Two-sided bounds on the π ionization energies of acrylamide

Acrylamide, C₃H₅NO, is the planar all-trans zigzag CH₂–CH–C(O)–NH₂, numbered 1 to 4 in that order, with O5 on C3. Its chain bonds lie in the yz plane at ±30° to +y, with the even atoms towards +z, and all its angles are 120°. It has C1–C2 = 1.34, C2–C3 = 1.50, C3–N4 = 1.36, C3–O5 = 1.22, C–H = 1.09 and N–H = 1.01 Å. Ĥ is the Coulomb Hamiltonian of 6 π electrons (32 more are frozen) in 5 orbitals: π₁² π₂² π₃² of Hartree–Fock (RHF) in cc-pVDZ, and the 2 virtual π combinations closest to the STO-3G space. Its rounded integrals define a finite-basis problem, not the continuum one. Energies are in eV, with totals counted from E(RHF) = −245.842 Eh. The Fock levels are π₁ −15.48 (37% on C3), π₂ −11.07 (61% on N4), π₃ −10.36 (41% on C2), π₄ 5.69 (40% on C1) and π₅ 10.35 (39% on C3). Percentages are uncertified weights of orbitals on atoms and, below, of vectors in excitations i → a of the RHF determinant (only the largest are listed).

ψ is the lowest of 50 ¹A′ states (in Cs). Bound the vertical ionization energies I₁ ≤ I₂ ≤ …, counted within each symmetry, to ²A″ states of C₃H₅NO⁺ in the same orbitals, with trial spaces of up to n + 1 holes and n particles (1h, 2h1p, …) and sharp floors under higher levels. Bounds are rounded outwards. Widths are taken from the printed bounds; other table entries, intermediate steps and diagnostics use unrounded values.

As exceptions, the intervals for I + ε and comparisons between bounds come from the printed numbers. In the tables, the Ritz value θ₁ is an upper bound, and so is rounded up.

A converged Temple bound fixes ψ's energy at −1.2431. Counted from there, Ritz values θ_j are upper bounds on I_j. Let W be the Gram matrix of their residuals, with W₁₁ = σ₁². Let β_m be level m + 1, rounded down after an untimed diagonalization and proved by a Cholesky factorization, so that I_(m+1) ≥ β_m. If θ_m < β_m, the eigenvalues of the m×m matrix θ_j δ_jk − W_jk/√((β_m − θ_j)(β_m − θ_k)) are lower bounds on I₁ to I_m (Lehmann; Temple for m = 1).

²A″ has 75 states, beginning with 46% π₂ hole, 49% π₃ hole, 75% π₁ hole and 36% π₂ π₃ → π₄, and β₁ = 10.80, β₂ = 14.24 and β₃ = 16.07. The bare π₃ hole has θ = 10.360 + 1.243, and 30% of its variance is from 2h1p terms; its largest part is 13% π₁² π₃ → π₄ π₅. At 3h2p, θ₁ = 10.122, θ₂ = 10.828, W₁₁ = 2.275, W₂₂ = 0.8386 and |W₁₂| = 0.8546. Temple gives I₁ ≥ 10.122 − 2.275/(10.80 − 10.122) ≈ 6.76. For m = 2 the diagonal is 10.122 − 2.275/4.118 = 9.57 and 10.828 − 0.8386/3.412 = 10.58, and the coupling 0.8546/√(4.118×3.412) = 0.228, so I₁ ≥ 9.52 and I₂ ≥ 10.63.
space | size | ms | θ₁ | σ₁ | I₁ ≥ (m = 1) | I₁ ≥ (m = 2) | I₁ ≥ (m = 3) | I₂ without β₁ | I₃ without β₂
1h | 3 | 0.6 | 11.61 | 4.71 | – | −7.36 | – | [3.92, 12.32] | ≤ 16.72
2h1p | 21 | 0.7 | 10.93 | 4.47 | – | 2.89 | −12.97 | [6.72, 11.66] | [7.55, 15.29]
3h2p | 54 | 1 | 10.13 | 1.51 | 6.76 | 9.52 | 9.71 | [10.63, 10.83] | [12.15, 14.40]
4h3p | 72 | 1 | 10.08 | 0.899 | 8.96 | 9.86 | 9.92 | [10.743, 10.812] | [13.73, 14.28]
At 3h2p, m = 3 is 8.0 times as tight as Temple.

The best bounds, including those from β, compare with Koopmans' theorem (ε is the Fock level, as rounded) as follows, for the distinct tabulated levels enclosed to within 2 eV:
state | largest part | I | width/I | Koopmans' −ε | I + ε
1 ²A″ | 46% π₂ hole | [9.92, 10.08] | 1.6% | – | –
2 ²A″ | 49% π₃ hole | [10.80, 10.812] | 0.11% | – | –
3 ²A″ | 75% π₁ hole | [14.24, 14.28] | 0.28% | 15.48 | [−1.24, −1.20]